Onsager's bound for 34 ions in a round harmonic trap

34 classical point ions move in three dimensions: 8 of kind A (charge q = 1, stiffness s = 1), 10 of kind B (charge q = 1, stiffness s = 4), 12 of kind C (charge q = 1, stiffness s = 6) and 4 of kind D (charge q = 1, stiffness s = 8). A pair at distance r has the energy qq′/r, and the trap gives each particle qsρ²/2, where ρ is its distance from the centre. Enclose the lowest energy E₀.

Bounds are rounded outwards (lower ones down, upper ones up). Percentage gaps come from the printed bounds, and shares of the gap are rounded so that they add up.

Onsager's idea is to smear each charge over a ball of radius a. By Newton's theorem that can only lower the repulsions, and it adds the self-energy 3q²/(5a). The result is a charged fluid, whose energy is convex in its density, so it can't lie below the fluid's equilibrium.

The fluid. A layer that encloses the charge y balances at ρ³ = y/s, and adds (3/2)(sy²)^(1/3) per unit charge, whose integral is 0.9(sy⁵)^(1/3). Stiffer kinds lie inside, with empty gaps between them.
kind | y | ρ | energy
D | 0 to 4 | 0 to 0.794 | 18.14
C | 4 to 16 | 0.874 to 1.387 | 149.66
B | 16 to 26 | 1.587 to 1.866 | 180.86
A | 26 to 34 | 2.962 to 3.24 | 115.78
The total is 464.44.

Smearing also raises a particle's trap energy by (3/10)qsa². The two costs are least at a³ = q/s, when the ball has the fluid's density, and then total 0.9q²/a. The table uses the unrounded a.
kind | a | cost each | cost in all
A | 1 | 0.9 | 7.20
B | 0.63 | 1.42866 | 14.29
C | 0.5503 | 1.63541 | 19.62
D | 0.5 | 1.8 | 7.20
Subtracting 48.31 gives E₀ ≥ 416.13.

The best of 300 numerical descents gives 416.13 ≤ E₀ ≤ 423.54. Its particles lie at these ρ:
kind | fluid | crystal | 2a | median distance to the nearest particle of any kind
A | 2.96–3.24 | 8 at 3.01–3.04 | 2.00 | 1.94
B | 1.59–1.87 | 10 at 1.61–1.62 | 1.26 | 1.09
C | 0.87–1.39 | 12 at 1.11–1.20 | 1.10 | 0.91
D | 0.00–0.79 | 4 at 0.49–0.58 | 1.00 | 0.83

Overlapping balls account for 0.5% of the gap (uncertified, from unrounded values): 26 BC pairs within 1.18, the closest at 1.04 (under 0.1%); 2 BD pairs within 1.13, the closest at 1.12 (under 0.1%); 16 CC pairs within 1.10, the closest at 0.92 (0.2%); 20 CD pairs within 1.05, the closest at 0.86 (0.2%) and 6 DD pairs within 1.00, the closest at 0.83 (0.1%). The rest is the smeared crystal's energy above the fluid's. Relative to the correlation energy, 40.90, by which the crystal undercuts the 464.44 of the fluid, the gap is 18%. Other shapes, each at its best size, do no better:
smearing | lower bound | gap
hollow spheres | 413.72 | 24%
Gaussian clouds | 414.49 | 22%
balls of one radius, 0.607 | 414.03 | 23%

By the virial theorem the trap holds a third of E₀, so in any ground state its energy is between 138.71 and 141.18.